Which parts of the repulsion open the window

Example 1: Cr(CN)H₅²⁻ (singlet), in the valence orbitals of 6-31G

Cr(CN)H₅²⁻, octahedral at the metal. Its nuclei are fixed at these points, in Å:
Cr 0 0 −0.765
C 0 0 1.205
N 0 0 2.375
H4 0 0 −2.415
H5 1.167 1.167 −0.765
H6 −1.167 −1.167 −0.765
H7 −1.167 1.167 −0.765
H8 1.167 −1.167 −0.765
We keep 22 electrons in 19 localized RHF/6-31G valence orbitals, freeze 22 core electrons and leave out everything beyond the span of the intrinsic atomic orbitals (built on a minimal ANO-RCC basis, with no 4p shell on Cr). Filled in Hartree–Fock: 1 = dyz(Cr), 2 = σ(Cr–C), 3 = σ(Cr–H4), 4 = σ(Cr–H5), 5 = σ(Cr–H6), 6 = σ(Cr–H7), 7 = σ(Cr–H8), 8 = σ(C–N), 9 = πx(C–N), 10 = πy(C–N), 11 = sp(N). Empty: 12 = dxz(Cr), 13 = dx²−y²(Cr), 14 = s(Cr), 15 = σ*(Cr–H4), 16 = dxy(Cr) − s(H5) − s(H6) + s(H7) + s(H8), 17 = σ*(C–N), 18 = πx*(C–N), 19 = πy*(C–N).

H is the Hamiltonian in these orbitals, defined by its integrals rounded to doubles, and E₀ is its lowest singlet energy, in this finite basis and not the continuum. Energies are in millihartree, measured from the Hartree–Fock energy, rounded to −1137.93552 hartree. Hartree–Fock means the solution that our iterations reach, which need not be the lowest. Bounds are proved, rounding errors included, and other numbers are only computed. The bounds are rounded outwards, and the windows between them come from the printed numbers. A solve can stop short of its optimum, usually by under 0.1 millihartree, so two solves of the same program can differ slightly.

A lower bound L comes from a semidefinite program that writes H − L as a sum of squares, plus terms that vanish at this electron number and spin. The P, Q and G conditions supply the squares O†O in which O is a sum of terms a_p a_q (P), of terms a†_p a†_q (Q), or of terms a†_p a_q and a constant (G). The T2′ condition supplies (C + u)†(C + u) + (C + v)(C + v)†, whose three-body parts cancel. Here C is a sum of cubic terms a†_p a_q a_r, and u and v are sums of single annihilators. We use the doublet part of T2′, in which C has spin ½ and is a sum of terms E_pq a_r, where E_pq = a†_p↑ a_q↑ + a†_p↓ a_q↓. The dual program minimizes the energy over one- and two-electron density matrices that give the vanishing terms a zero mean and no allowed square a negative one. No real state need have these relaxed density matrices. A square's mean is a quadratic form in its coefficients, so each condition says that this form's matrix has no negative eigenvalue. To write it, we normal-order the terms with respect to Hartree–Fock, and count distinct products of spin-orbital operators as orthonormal.

In the tables of lower bounds, each row adds its own conditions to P, Q and G. Some rows restrict the index triples pqr of C, but not u and v. Occupied means filled in Hartree–Fock. Before the bound comes the lowest eigenvalue of the added matrix at the relaxed density matrices of P, Q and G, in thousandths. A negative eigenvalue is a violation, and any above −0.05 is shown as 0. Upper bounds come from selected-CI trial states of up to about a million determinants. For each state we try two or more choices of orbitals and starting point, suggested by a rough solve with T2′ in full, and keep the most promising. The number in brackets after each upper bound is the state's second-order perturbation correction, which estimates how far the bound is from the truth, unless the search has missed a lower state. Where a second-order correction has too many terms to sum, we estimate it from a random sample of them.

Write H as its Hartree–Fock energy plus F + V, where F is the Fock operator and V the repulsion, both normal-ordered with respect to Hartree–Fock. Without V the lower bound would be exact: the orbital energies have a gap of 490, and for any chemical potential μ in that gap, F − μ(N̂ − N) is a sum of squares, where N̂ counts the electrons and N is their number. To see what makes it inexact we now alter H, and let E₀ be the lowest singlet energy of each altered Hamiltonian.

First we replace V by λV, to see how fast each window opens. Second order (MP2) gives E₀ ≈ −192.7 λ². From the second table on, the exponent is the power of λ that the window follows since the table before, wherever both windows exceed 0.02.

At λ = 0.3, second order gives −17.3, and E₀ ≤ −17.671 (0.00).
conditions | T2′ triples | lowest eigenvalue | E₀ ≥ | window
P, Q and G alone | 0 | – | −20.615 | 2.944
T2′ with q or r occupied | 5643 | −1.7 | −17.781 | 0.110
T2′ in full | 6859 | −2.1 | −17.688 | 0.017

At λ = 0.6, second order gives −69.4, and E₀ ≤ −73.217 (0.00).
conditions | T2′ triples | lowest eigenvalue | E₀ ≥ | window | exponent
P, Q and G alone | 0 | – | −88.748 | 15.531 | 2.4
T2′ with q or r occupied | 5643 | −10.9 | −74.280 | 1.063 | 3.3
T2′ in full | 6859 | −13.6 | −73.521 | 0.304 | –

At λ = 0.75, second order gives −108.4, and E₀ ≤ −117.517 (−0.02).
conditions | T2′ triples | lowest eigenvalue | E₀ ≥ | window | exponent
P, Q and G alone | 0 | – | −147.267 | 29.750 | 2.9
T2′ with q or r occupied | 5643 | −23.1 | −120.287 | 2.770 | 4.3
T2′ in full | 6859 | −31.5 | −118.403 | 0.886 | 4.8

At λ = 1, second order gives −192.7, and E₀ ≤ −233.647 (−0.36).
conditions | T2′ triples | lowest eigenvalue | E₀ ≥ | window | exponent
P, Q and G alone | 0 | – | −330.271 | 96.624 | 4.1
T2′ with q or r occupied | 5643 | −80.3 | −255.737 | 22.090 | 7.2
T2′ in full | 6859 | −121.7 | −241.620 | 7.973 | 7.6

At λ = 1.3, second order gives −325.7, and E₀ ≤ −823.762 (−2.8).
conditions | T2′ triples | lowest eigenvalue | E₀ ≥ | window | exponent
P, Q and G alone | 0 | – | −1012.627 | 188.865 | 2.6
T2′ with q or r occupied | 5643 | −153.1 | −888.960 | 65.198 | 4.1
T2′ in full | 6859 | −193.7 | −857.664 | 33.902 | 5.5

Now we go back to the true F and V, but keep only some classes of V's terms. The class (pq|rs) holds the terms that move one electron from q to p and another from s to r, and their adjoints, where f is a filled orbital and e an empty one.
- (fe|fe): double excitations.
- (fe|ef): exchange between a hole and a particle.
- (ff|ee): attraction between a hole and a particle.
- (ff|ff): scattering of two holes.
- (ee|ee): scattering of two particles.
- (ff|fe): a hole making a particle–hole pair.
- (ee|fe): a particle making a particle–hole pair.
We start from the double excitations alone. Each round tries adding each other class, and keeps the addition that leaves the narrowest T2′ window. We never keep the attraction without both kinds of scattering, which balance it. Before each result we give the first-order change in energy, from the previous trial state. The count of electrons is for the new trial state.

Round 1.
added | first-order change | electrons in empty orbitals | E₀ ≤ | with P, Q and G, ≥ | window | lowest T2′ eigenvalue | with T2′, ≥ | window
nothing, so (fe|fe) alone | – | 0.220 | −190.69 (−0.01) | −225.66 | 34.97 | −23.3 | −190.77 | 0.08
(fe|ef) | 97.0 | 0.107 | −130.01 (0.00) | −150.48 | 20.47 | −12.1 | −130.23 | 0.22
(ff|ee), (ff|ff) and (ee|ee) | −104.8 | 2.115 | −498.45 (−0.41) | −735.11 | 236.66 | −283.8 | −512.04 | 13.59
(ff|ff) | 61.6 | 0.126 | −146.54 (0.00) | −155.96 | 9.42 | −2.8 | −147.81 | 1.27
(ee|ee) | 62.8 | 0.124 | −146.18 (0.00) | −155.92 | 9.74 | −3.0 | −147.59 | 1.41
(ff|fe) | 0.0 | 0.256 | −200.51 (−0.04) | −280.22 | 79.71 | −83.9 | −202.16 | 1.65
(ee|fe) | 0.0 | 6.132 | −751.20 (−0.05) | −823.85 | 72.65 | −93.5 | −752.13 | 0.93
We add (fe|ef).

Round 2.
added | first-order change | electrons in empty orbitals | E₀ ≤ | with P, Q and G, ≥ | window | lowest T2′ eigenvalue | with T2′, ≥ | window
(ff|ee), (ff|ff) and (ee|ee) | −47.3 | 0.552 | −221.16 (−0.08) | −291.79 | 70.63 | −91.3 | −225.67 | 4.51
(ff|ff) | 29.9 | 0.069 | −106.82 (0.00) | −112.43 | 5.61 | −1.8 | −107.26 | 0.44
(ee|ee) | 29.6 | 0.069 | −107.04 (0.00) | −112.99 | 5.95 | −2.1 | −107.53 | 0.49
(ff|fe) | 0.0 | 0.116 | −133.46 (−0.02) | −168.05 | 34.59 | −21.9 | −134.01 | 0.55
(ee|fe) | 0.0 | 0.122 | −134.95 (−0.03) | −208.89 | 73.94 | −90.6 | −135.98 | 1.03
We add (ff|ff).

Round 3.
added | first-order change | electrons in empty orbitals | E₀ ≤ | with P, Q and G, ≥ | window | lowest T2′ eigenvalue | with T2′, ≥ | window
(ff|ee) and (ee|ee) | −50.0 | 0.552 | −221.16 (−0.08) | −291.79 | 70.63 | −91.3 | −225.67 | 4.51
(ee|ee) | 18.3 | 0.050 | −91.54 (0.00) | −94.12 | 2.58 | −0.9 | −91.99 | 0.45
(ff|fe) | 0.0 | 0.073 | −108.60 (0.00) | −115.71 | 7.11 | −2.2 | −109.21 | 0.61
(ee|fe) | 0.0 | 0.075 | −109.50 (0.00) | −117.79 | 8.29 | −2.8 | −110.16 | 0.66
We add (ee|ee).

Last, we sort V's terms by how local they are. Put each empty orbital with the filled orbital that it has the largest exchange integral with. That gives the domains {1, 12, 13}, {2}, {3, 14, 15}, {4, 16}, {5}, {6}, {7}, {8, 17}, {9, 18}, {10, 19} and {11}, each with one pair of electrons. We keep all of F. The only terms that the last row lacks are those that transfer two electrons between domains.
terms kept | first-order change | electrons in empty orbitals | E₀ ≤ | with P, Q and G, ≥ | window | lowest T2′ eigenvalue | with T2′, ≥ | window
all four indices in one domain | – | 0.447 | −90.11 (0.00) | −91.14 | 1.03 | −41.9 | −90.15 | 0.04
also those that leave each electron in its own domain | −0.1 | 0.693 | −144.38 (0.00) | −151.81 | 7.43 | −66.0 | −145.20 | 0.82
also those that swap electrons between two domains | 8.0 | 0.612 | −142.86 (0.00) | −152.70 | 9.84 | −67.1 | −143.93 | 1.07
also those that transfer one electron in all | 2.2 | 1.108 | −189.37 (−0.54) | −349.42 | 160.05 | −223.4 | −204.99 | 15.62

Example 2: the molecule C₂H₃NS (SMILES C=C=NS), in the valence orbitals of 6-31G

The definitions and methods carry over from above, with every symbol now referring to this example.

The molecule C₂H₃NS (SMILES C=C=NS, with its heavy atoms numbered from the left). Its nuclei are fixed at these points, in Å:
C1 −0.181 −2.36 0
C2 0.112 −1.098 0
N 0.554 0.034 0
S −0.237 1.508 0
H5 −0.3 −2.905 −0.919
H6 −0.3 −2.905 0.919
H7 0.915 2.195 0
We keep 22 electrons in 19 localized RHF/6-31G valence orbitals, freeze 16 core electrons and leave out everything beyond the span of the intrinsic atomic orbitals (built on a minimal ANO-RCC basis). Filled in Hartree–Fock: 1 = σ(C1–C2), 2 = π(C1–C2), 3 = σ(C1–H5), 4 = σ(C1–H6), 5 = σ(C2–N), 6 = πz(C2–N), 7 = sp(N), 8 = σ(N–S), 9 = sp(S), 10 = pz(S), 11 = σ(S–H7). Empty: 12 = σ*(C1–C2), 13 = π*(C1–C2), 14 = σ*(C1–H5), 15 = σ*(C1–H6), 16 = σ*(C2–N), 17 = πz*(C2–N), 18 = σ*(N–S), 19 = σ*(S–H7).

Energies are in millihartree, measured from the Hartree–Fock energy, rounded to −529.24836 hartree.

The T1 condition supplies C†C + CC† with C a sum of terms a_p a_q a_r. For a singlet, T1 and T2′ each split by the spin of C, into a doublet and a quartet part. The quartet part of T2′ has no u or v, so it is plain T2.

In the tables of lower bounds, each row adds its own conditions to P, Q and G. T2′ there means its doublet part. Before the bound comes the lowest eigenvalue of the added matrix at the relaxed density matrices of P, Q and G (in the last row, of T1 and the T2 quartet at those of T2′), in thousandths.

Write H as its Hartree–Fock energy plus F + V, where F is the Fock operator and V the repulsion, both normal-ordered with respect to Hartree–Fock. Without V the lower bound would be exact: the orbital energies have a gap of 539, and for any chemical potential μ in that gap, F − μ(N̂ − N) is a sum of squares, where N̂ counts the electrons and N is their number.

First we raise the energy of every empty orbital in F by δ, which weakens the correlation. Let E₂ be the second-order (MP2) energy. From the second table on, the exponent is the power of E₂ that the window follows since the table before, wherever both windows exceed 0.02.

At δ = 2000, E₂ = −68.4 and E₀ ≤ −71.823 (0.00).
conditions | T2′ triples | lowest eigenvalue | E₀ ≥ | window
P, Q and G alone | 0 | – | −90.989 | 19.166
T2 quartet | – | −1.2 | −79.072 | 7.249
T2′ with q or r occupied | 5643 | −2.7 | −72.281 | 0.458
T2′ in full | 6859 | −3.5 | −71.890 | 0.067
T2′, T1 and the T2 quartet | – | 0 | −71.890 | 0.067

At δ = 800, E₂ = −110.4 and E₀ ≤ −120.432 (−0.01).
conditions | T2′ triples | lowest eigenvalue | E₀ ≥ | window | exponent
P, Q and G alone | 0 | – | −153.237 | 32.805 | 1.1
T2 quartet | – | −3.1 | −134.471 | 14.039 | 1.4
T2′ with q or r occupied | 5643 | −7.8 | −122.065 | 1.633 | 2.7
T2′ in full | 6859 | −10.0 | −120.744 | 0.312 | 3.2
T2′, T1 and the T2 quartet | – | 0 | −120.744 | 0.312 | 3.2

At δ = 200, E₂ = −161.7 and E₀ ≤ −187.033 (−0.10).
conditions | T2′ triples | lowest eigenvalue | E₀ ≥ | window | exponent
P, Q and G alone | 0 | – | −240.396 | 53.363 | 1.3
T2 quartet | – | −7.5 | −214.395 | 27.362 | 1.7
T2′ with q or r occupied | 5643 | −20.4 | −192.306 | 5.273 | 3.1
T2′ in full | 6859 | −25.8 | −188.288 | 1.255 | 3.6
T2′, T1 and the T2 quartet | – | 0 | −188.288 | 1.255 | 3.6

At δ = 0, E₂ = −192.7 and E₀ ≤ −234.100 (−0.27).
conditions | T2′ triples | lowest eigenvalue | E₀ ≥ | window | exponent
P, Q and G alone | 0 | – | −304.091 | 69.991 | 1.5
T2 quartet | – | −12.2 | −274.501 | 40.401 | 2.2
T2′ with q or r occupied | 5643 | −34.5 | −244.343 | 10.243 | 3.8
T2′ in full | 6859 | −43.1 | −236.809 | 2.709 | 4.4
T2′, T1 and the T2 quartet | – | 0 | −236.809 | 2.709 | 4.4

At δ = −200, E₂ = −241.1 and E₀ ≤ −337.849 (−1.8).
conditions | T2′ triples | lowest eigenvalue | E₀ ≥ | window | exponent
P, Q and G alone | 0 | – | −458.797 | 120.948 | 2.4
T2 quartet | – | −32.1 | −423.793 | 85.944 | 3.4
T2′ with q or r occupied | 5643 | −81.1 | −377.945 | 40.096 | 6.1
T2′ in full | 6859 | −99.1 | −352.798 | 14.949 | 7.6
T2′, T1 and the T2 quartet | – | −10.0 | −352.339 | 14.490 | 7.5

Now we go back to the true F and V, but keep only some classes of V's terms.
We start from all of them. Each round tries removing each class but the double excitations, and keeps the removal that leaves the narrowest T2′ window.

Round 1.
removed | first-order change | electrons in empty orbitals | E₀ ≤ | with P, Q and G, ≥ | window | lowest T2′ eigenvalue | with T2′, ≥ | window
(fe|ef) | −93.7 | 0.937 | −421.75 (−2.1) | −644.73 | 222.98 | −181.5 | −434.37 | 12.62
(ff|ee) | 347.5 | 0.051 | −102.88 (−0.01) | −107.29 | 4.41 | −1.1 | −103.63 | 0.75
(ff|ff) and (ff|ee) | 252.6 | 0.071 | −119.86 (−0.01) | −131.17 | 11.31 | −2.9 | −120.70 | 0.84
(ee|ee) and (ff|ee) | 256.1 | 0.069 | −118.50 (−0.01) | −129.41 | 10.91 | −2.9 | −119.26 | 0.76
(ff|fe) | 11.5 | 0.343 | −241.04 (−0.37) | −391.44 | 150.40 | −109.7 | −249.42 | 8.38
(ee|fe) | 4.6 | 0.357 | −244.78 (−0.38) | −391.28 | 146.50 | −102.5 | −253.54 | 8.76
We remove (ff|ee).

Round 2.
removed | first-order change | electrons in empty orbitals | E₀ ≤ | with P, Q and G, ≥ | window | lowest T2′ eigenvalue | with T2′, ≥ | window
(fe|ef) | −19.7 | 0.082 | −129.19 (−0.01) | −135.75 | 6.56 | −1.4 | −130.72 | 1.53
(ff|ff) | −14.3 | 0.071 | −119.86 (−0.01) | −131.17 | 11.31 | −2.9 | −120.70 | 0.84
(ee|ee) | −13.3 | 0.069 | −118.50 (−0.01) | −129.41 | 10.91 | −2.9 | −119.26 | 0.76
(ff|fe) | 1.4 | 0.052 | −103.17 (−0.01) | −108.61 | 5.44 | −1.2 | −103.91 | 0.74
(ee|fe) | 0.6 | 0.052 | −103.58 (−0.01) | −108.96 | 5.38 | −1.1 | −104.36 | 0.78
We remove (ff|fe).

Round 3.
removed | first-order change | electrons in empty orbitals | E₀ ≤ | with P, Q and G, ≥ | window | lowest T2′ eigenvalue | with T2′, ≥ | window
(fe|ef) | −19.9 | 0.081 | −129.68 (−0.01) | −137.97 | 8.29 | −1.8 | −131.39 | 1.71
(ff|ff) | −14.4 | 0.071 | −120.33 (−0.01) | −133.10 | 12.77 | −3.2 | −121.11 | 0.78
(ee|ee) | −13.5 | 0.070 | −119.01 (−0.01) | −132.62 | 13.61 | −3.4 | −119.79 | 0.78
(ee|fe) | 2.5 | 0.050 | −101.94 (0.00) | −106.13 | 4.19 | −1.1 | −102.48 | 0.54
We remove (ee|fe).

Last, we sort V's terms by how local they are. Put each empty orbital with the filled orbital that it has the largest exchange integral with. That gives the domains {1, 12}, {2, 13}, {3, 14}, {4, 15}, {5, 16}, {6, 17}, {7}, {8, 18}, {9}, {10} and {11, 19}, each with one pair of electrons.
terms kept | first-order change | electrons in empty orbitals | E₀ ≤ | with P, Q and G, ≥ | window | lowest T2′ eigenvalue | with T2′, ≥ | window
all four indices in one domain | – | 0.199 | −119.19 (0.00) | −119.69 | 0.50 | −12.4 | −119.21 | 0.02
also those that leave each electron in its own domain | −0.6 | 0.213 | −170.27 (0.00) | −175.37 | 5.10 | −27.6 | −170.68 | 0.41
also those that swap electrons between two domains | 10.9 | 0.249 | −172.91 (0.00) | −192.00 | 19.09 | −23.6 | −173.49 | 0.58
also those that transfer one electron in all | −4.3 | 0.294 | −215.88 (−0.10) | −275.14 | 59.26 | −43.7 | −218.06 | 2.18